Weighted Anderson clusters for the spin-1 Heisenberg J₁–J₂ chain

Each site n ∈ ℤ has a spin Sₙ of length 1 (ħ = 1), and

H = Σₙ [Sₙ·Sₙ₊₁ + 2 Sₙ·Sₙ₊₂].

Bound the ground-state energy per site, e, by sharing each coupling among its copies in a finite cluster, equally and then optimally.

Gaps come from the printed, rounded bounds.

If the translates of K add up to H, then e is at least K's lowest level. All bounds are verified and rounded outwards. On S₁S₂S₃, equal shares give

K = (1/2) (S₁·S₂ + S₂·S₃) + 2 S₁·S₃.

For total spin 1, with S₁ + S₂ of length 0, 1 or 2, the matrix is [[−1, −√3, 0], [−√3, −7/4, −√15/4], [0, −√15/4, −13/4]]. The sectors of K begin at −3 for total spin 0 (1 multiplet), −4 for 1 (3), −1.5 for 2 (2) and 3 for 3 (1). So e ≥ −4.

On S₁…S₅, equal shares give

K = (1/4) (S₁·S₂ + S₂·S₃ + S₃·S₄ + S₄·S₅) + (2/3) (S₁·S₃ + S₂·S₄ + S₃·S₅).

The lowest sectors of K begin at −3.133 for total spin 0 (6 multiplets), −3.393 for 1 (15), −2.653 for 2 (15) and −1.254 for 3 (10). So e ≥ −3.393.

The lowest multiplet has ⟨S₁·S₂⟩ = −0.23, ⟨S₂·S₃⟩ = −0.03, ⟨S₃·S₄⟩ = −0.03 and ⟨S₄·S₅⟩ = −0.23; ⟨S₁·S₃⟩ = −1.47, ⟨S₂·S₄⟩ = −1.96 and ⟨S₃·S₅⟩ = −1.47. To first order, moving part of a positive coupling to a copy with a higher mean raises the level. Optimizing and rounding gives

K = 0.2 S₁·S₂ + 0.3 S₂·S₃ + 0.3 S₃·S₄ + 0.2 S₄·S₅ + S₁·S₃ + S₃·S₅.

The lowest sectors of K begin at −3.085 for total spin 0, −3.093 for 1, −3.079 for 2 and −3.070 for 3. So e ≥ −3.093. This cluster's −3.067 in the table below uses the shares before rounding.

Matrix-product states of bond dimension χ give e ≤ −2.372 (χ = 2), −2.729 (χ = 4), −2.768 (χ = 8), −2.813 (χ = 16), −2.848 (χ = 32) and −2.852 (χ = 48). The table has each cluster's lower bound with equal shares, that level's total spin, and the bound with optimized shares. A gap is the distance to −2.852 as a fraction of |e| ≈ 2.852.

cluster | states | equal shares | total spin | gap | optimized | gap | time
S₁S₂S₃ | 27 | −4 | 1 | 40% | −4 | 40% | 0.01 s
S₁…S₄ | 81 | −4.094 | 0 | 44% | −4 | 40% | 0.01 s
S₁…S₅ | 243 | −3.393 | 1 | 19% | −3.067 | 7.5% | 0.03 s
S₁…S₆ | 729 | −3.307 | 0 | 16% | −3.055 | 7.1% | 0.09 s
S₁…S₇ | 2187 | −3.149 | 0 | 10% | −3.025 | 6.1% | 0.3 s
S₁…S₈ | 6561 | −3.197 | 0 | 12% | −3.019 | 5.9% | 0.8 s
S₁…S₉ | 19683 | −3.074 | 0 | 7.8% | −2.934 | 2.9% | 3 s

So −2.934 ≤ e ≤ −2.852. The lower bound comes from the row S₁…S₉, by a separate certificate that is not printed. Optimized, S₁…S₅ already beats the −3.074 of nine spins with equal shares. On S₁…S₇ optimizing gains 0.124. With the rest kept equal, reweighting Sₙ·Sₙ₊₁ alone recovers 56% of the unrounded gain; Sₙ·Sₙ₊₂ alone, 43% (separate gains need not add up).

On S₁…S₉, the rounded shares below, listed from left to right, prove e ≥ −2.935. This cluster's −2.934 in the table above uses the shares before rounding. At the optimum, some state of the lowest level gives all copies of a term one mean. The means are uncertified.

term | copies' means at equal shares | new shares | common mean at the optimum | trial state
Sₙ·Sₙ₊₁ | −1.22, 0.46, −0.27, −0.08, −0.08, −0.27, 0.46, −1.22 | 0.05, 0.11, 0.17, 0.17, 0.17, 0.17, 0.11, 0.05 | −0.123 | −0.109
Sₙ·Sₙ₊₂ | −1.37, −1.52, −1.36, −1.28, −1.36, −1.52, −1.37 | 0.3, 0.05, 0.61, 0.08, 0.61, 0.05, 0.3 | −1.406 | −1.372

Periodic rings have the uncertified energies per site −3.0154 for 8 sites (below [−2.934, −2.852]), −2.6884 for 9 (above) and −2.7508 for 10 (above).

With coupling J on Sₙ·Sₙ₊₂, the cluster S₁…S₅ has these rounded best shares. The upper bounds use χ ≤ 16.

J | equal-share bound | shares of Sₙ·Sₙ₊₁ | Sₙ·Sₙ₊₂ | e ≥ | e ≤
0.5 | −1.299 | 0.14, 0.36, 0.36, 0.14 | 0.18, 0.14, 0.18 | −1.174 | −1.141
1 | −1.836 | 0.17, 0.33, 0.33, 0.17 | 0.45, 0.1, 0.45 | −1.658 | −1.492
3 | −5.039 | 0.2, 0.3, 0.3, 0.2 | 1.5, 0, 1.5 | −4.560 | −4.180
4 | −6.695 | 0.2, 0.3, 0.3, 0.2 | 2, 0, 2 | −6.045 | −5.557